A one-particle bond with moving nuclei: masses 12, 6 and 1 and charges 1/2, 1/2 and −1

In the 3D continuum (ħ = 1), three particles with masses 12, 6 and 1 and charges 1/2, 1/2 and −1 have
H = p₁²/24 + p₂²/12 + p₃²/2 + 1/(4r₁₂) − 1/(2r₁₃) − 1/(2r₂₃).
E is the bottom of the spectrum at zero total momentum.

Final and intermediate bounds are rounded outwards (lower ones down, upper ones up) unless uncertified, with their coefficients and those of P rounded in the safe direction. Gaps come from the printed bounds.

1. Trial states. Any state's mean energy bounds E from above. With R = r₁₂, take ψ² = Rⁿ exp(−r₁₃ − r₂₃ − (b − 1)R). Integrating out particle 3 leaves R the weight (3 + 3R + R²)Rⁿ⁺²e^(−bR), and a factor 1/r₁₃ replaces the bracket by 3 + 3R. Below, the integrals are in units of n!/bⁿ⁺¹. By parts, ψ = e^(−F) has ⟨pᵢ²⟩ = ⟨∇ᵢ²F⟩/2. With ⟨1/r₂₃⟩ = ⟨1/r₁₃⟩, that gives ⟨p₃²⟩ = ⟨1/r₁₃⟩ and ⟨p₁²⟩ = ⟨p₂²⟩ = ⟨2/r₁₃ + 2(b − 1)/R − n/R²⟩/4. The kinetic energy is T = (9/16)⟨1/r₁₃⟩ + (2(b − 1)⟨1/R⟩ − n⟨1/R²⟩)/32, and the net attraction is V = ⟨1/r₁₃⟩ − (1/4)⟨1/R⟩. The best dilation gives −V²/(4T). A scan up to n = 24 suggests the last of these:
n = 0, b = 1.5: the norm is 6/1.5² + 18/1.5³ + 24/1.5⁴ ≈ 12.74074, and ⟨1/r₁₃⟩ ≈ (6/1.5² + 18/1.5³)/12.74074 ≈ 0.62791 and ⟨1/R⟩ ≈ (3/1.5 + 6/1.5² + 6/1.5³)/12.74074 ≈ 0.50581.
So T ≤ 0.36901, V ≥ 0.50145 and E ≤ −0.50145²/(4·0.36901) ≤ −0.17035.
n = 2, b = 2.4: the norm is 36/2.4² + 180/2.4³ + 360/2.4⁴ ≈ 30.12153, and ⟨1/r₁₃⟩ ≈ (36/2.4² + 180/2.4³)/30.12153 ≈ 0.639769, ⟨1/R⟩ ≈ (9/2.4 + 36/2.4² + 60/2.4³)/30.12153 ≈ 0.476081 and ⟨1/R²⟩ ≈ (3 + 9/2.4 + 12/2.4²)/30.12153 ≈ 0.293256.
So T ≤ 0.38320, V ≥ 0.52074 and E ≤ −0.52074²/(4·0.38320) ≤ −0.17691.

2. Fixed nuclei, from below. Dropping p₁² and p₂² can only lower E (Brattsev and Epstein). With r₁ and r₂ for r₁₃ and r₂₃, in units of length 2, E is at least 1/4 times the least value of ε + 0.5/R, where ε is the lowest level of h = −∇²/2 − 1/r₁ − 1/r₂ with centres R apart. Put ξ = (r₁ + r₂)/R, η = (r₂ − r₁)/R, x = η² and ψ = (ξ + c)^σ·e^(−pξ)P(x), with σ = 2R/(2p) − 1. Then hψ/ψ + 2p²/R² = (GP/P − f)/(2r₁r₂), where y = 1/(ξ + c),
f = σ[2pc + σ + 1 − 2(p(c² − 1) + cσ)y + (σ − 1)(c² − 1)y²] and GP = (1 − x)(p²P − 2P′ − 4xP″) + 4xP′.
By Barta's inequality, P > 0 and GP ≥ P·max f prove that h is at least −2p²/R². P comes from the power series, and a polynomial is nonnegative on [0, 1] if its coefficients' running sums are.
R = 0.8, p = 0.708: σ = 1.6/1.416 − 1 ≈ 0.12994, and c = 0.93 gives f ≤ 0.3180 − 0.0065y + 0.0153y² ≤ 0.3188 for 0 < y ≤ 1/1.93. P = 1 + 0.09x has GP − 0.3188P = 0.002464 + 0.05515776x − 0.04511376x² ≥ 0. So R²ε ≥ −1.002528.
R = 1.4, p = 1.14: σ = 2.8/2.28 − 1 ≈ 0.22807, and c = 0.9 gives f ≤ 0.749 + 0.006y + 0.034y² ≤ 0.762 for 0 < y ≤ 1/1.9. P = 1 + 0.26x has GP − 0.762P = 0.0176 + 0.400176x − 0.337896x² ≥ 0. So R²ε ≥ −2.5992.
R = 2.5, p = 1.77: σ = 5/3.54 − 1 ≈ 0.41243, and c = 0.9 gives f ≤ 1.897 − 0.028y + 0.047y² ≤ 1.897 for 0 < y ≤ 1/1.9. P = 1 + 0.617x + 0.111x² has GP − 1.897P = 0.0019 − 0.0003497x + 0.4241856x² − 0.3477519x³ ≥ 0. So R²ε ≥ −6.2658.

3. Between those distances. R²ε is concave, since in units of R the operator R²h is linear in R. So it lies above its chords, and for U = ε + 0.5/R:
R ≤ 0.50: the united atom gives R²ε ≥ −2R², and U ≥ −1.
0.50 to 0.8: R²ε ≥ 0.338 − 1.676R, so U ≥ 0.338/R² − 1.176/R ≥ −1.023, with the minimum at R ≈ 0.575.
0.8 to 1.4: R²ε ≥ 1.127 − 2.662R, so U ≥ 1.127/R² − 2.162/R ≥ −1.037, with the minimum at R ≈ 1.04.
1.4 to 2.5: R²ε ≥ 2.068 − 3.334R, so U ≥ 2.068/R² − 2.834/R ≥ −0.971, with the minimum at R ≈ 1.46.
R ≥ 2.5: ε rises with R (Lieb and Simon), so U ≥ −6.2658/2.5² ≥ −1.003.
So E ≥ −(1/4)·1.037 = −0.25925.

Result: −0.25925 ≤ E ≤ −0.17691. The gap is 46.5% of the trial state's total binding, 0.17691. The continuum starts with the atom of particles 1 and 3, at −(12/13)·(1/2)²/2 = −3/26. So the system is bound by at least 0.06152, against 0.05496 from n = 0. The exact fixed-nucleus curve, which guided each R and p, would give −0.238 as the lower bound (uncertified).

Second case. Three particles with masses 12, 6 and 1 and charges 2/3, 2/3 and −1 have
H = p₁²/24 + p₂²/12 + p₃²/2 + 4/(9r₁₂) − 2/(3r₁₃) − 2/(3r₂₃).

1. Trial states. The kinetic energy is T = (9/16)⟨1/r₁₃⟩ + (2(b − 1)⟨1/R⟩ − n⟨1/R²⟩)/32, and the net attraction is V = (4/3)⟨1/r₁₃⟩ − (4/9)⟨1/R⟩. The best dilation gives −V²/(4T). A scan up to n = 24 suggests the last of these:
n = 0, b = 1.3: the norm is 6/1.3² + 18/1.3³ + 24/1.3⁴ ≈ 20.14635, and ⟨1/r₁₃⟩ ≈ (6/1.3² + 18/1.3³)/20.14635 ≈ 0.582899 and ⟨1/R⟩ ≈ (3/1.3 + 6/1.3² + 6/1.3³)/20.14635 ≈ 0.426330.
So T ≤ 0.33588, V ≥ 0.58771 and E ≤ −0.58771²/(4·0.33588) ≤ −0.2570.
n = 1, b = 1.8: the norm is 18/1.8² + 72/1.8³ + 120/1.8⁴ ≈ 29.33242, and ⟨1/r₁₃⟩ ≈ (18/1.8² + 72/1.8³)/29.33242 ≈ 0.610288, ⟨1/R⟩ ≈ (6/1.8 + 18/1.8² + 24/1.8³)/29.33242 ≈ 0.443336 and ⟨1/R²⟩ ≈ (3 + 6/1.8 + 6/1.8²)/29.33242 ≈ 0.279049.
So T ≤ 0.35674, V ≥ 0.61667 and E ≤ −0.61667²/(4·0.35674) ≤ −0.2664.
n = 3, b = 2.6: the norm is 60/2.6² + 360/2.6³ + 840/2.6⁴ ≈ 47.7399, and ⟨1/r₁₃⟩ ≈ (60/2.6² + 360/2.6³)/47.7399 ≈ 0.61496, ⟨1/R⟩ ≈ (12/2.6 + 60/2.6² + 120/2.6³)/47.7399 ≈ 0.42561 and ⟨1/R²⟩ ≈ (3 + 12/2.6 + 20/2.6²)/47.7399 ≈ 0.22149.
So T ≤ 0.36772, V ≥ 0.63078 and E ≤ −0.63078²/(4·0.36772) ≤ −0.2705.

2. Fixed nuclei, from below. With r₁ and r₂ for r₁₃ and r₂₃, in units of length 3/2, and since 2/3 > 0.666, E is at least 4/9 times the least value of ε + 0.666/R, where ε is the lowest level of h = −∇²/2 − 1/r₁ − 1/r₂ with centres R apart.
R = 0.96, p = 0.827: σ = 1.92/1.654 − 1 ≈ 0.16082, and c = 0.926 gives f ≤ 0.4331 − 0.0099y + 0.0193y² ≤ 0.4332 for 0 < y ≤ 1/1.926. P = 1 + 0.125x has GP − 0.4332P = 0.000729 + 0.097412125x − 0.085491125x² ≥ 0. So R²ε ≥ −1.367858.
R = 1.7, p = 1.31: σ = 3.4/2.62 − 1 ≈ 0.29771, and c = 0.9 gives f ≤ 1.089 − 0.011y + 0.040y² ≤ 1.095 for 0 < y ≤ 1/1.9. P = 1 + 0.3105x + 0.0283x² has GP − 1.095P = 0.0001 + 0.00015155x + 0.05072808x² − 0.04856563x³ ≥ 0. So R²ε ≥ −3.4322.
R = 4, p = 2.53: σ = 8/5.06 − 1 ≈ 0.58103, and c = 0.896 gives f ≤ 3.553 − 0.025y + 0.049y² ≤ 3.554 for 0 < y ≤ 1/1.896. P = 1 + 1.42x + 0.51x² + 0.08x³ has GP − 3.554P = 0.0069 + 0.041698x + 0.162641x² + 0.323293x³ − 0.512072x⁴ ≥ 0. So R²ε ≥ −12.8018.

3. Between those distances. R²ε is concave, since in units of R the operator R²h is linear in R. So it lies above its chords, and for U = ε + 0.666/R:
R ≤ 0.58: the united atom gives R²ε ≥ −2R², and U ≥ −0.852.
0.58 to 0.96: R²ε ≥ 0.388 − 1.830R, so U ≥ 0.388/R² − 1.164/R ≥ −0.873, with the minimum at R = 2/3.
0.96 to 1.7: R²ε ≥ 1.310 − 2.790R, so U ≥ 1.310/R² − 2.124/R ≥ −0.861, with the minimum at R ≈ 1.23.
1.7 to 4: R²ε ≥ 3.493 − 4.074R, so U ≥ 3.493/R² − 3.408/R ≥ −0.832, with the minimum at R ≈ 2.05.
R ≥ 4: ε rises with R (Lieb and Simon), so U ≥ −12.8018/4² ≥ −0.801.
So E ≥ −(4/9)·0.873 = −0.388.

Result: −0.388 ≤ E ≤ −0.2705. The gap is 43.4% of the trial state's total binding, 0.2705. The continuum starts with the atom of particles 1 and 3, at −(12/13)·(2/3)²/2 = −8/39. So the system is bound by at least 0.0653, against 0.0518 from n = 0. The exact fixed-nucleus curve would give −0.360 as the lower bound (uncertified).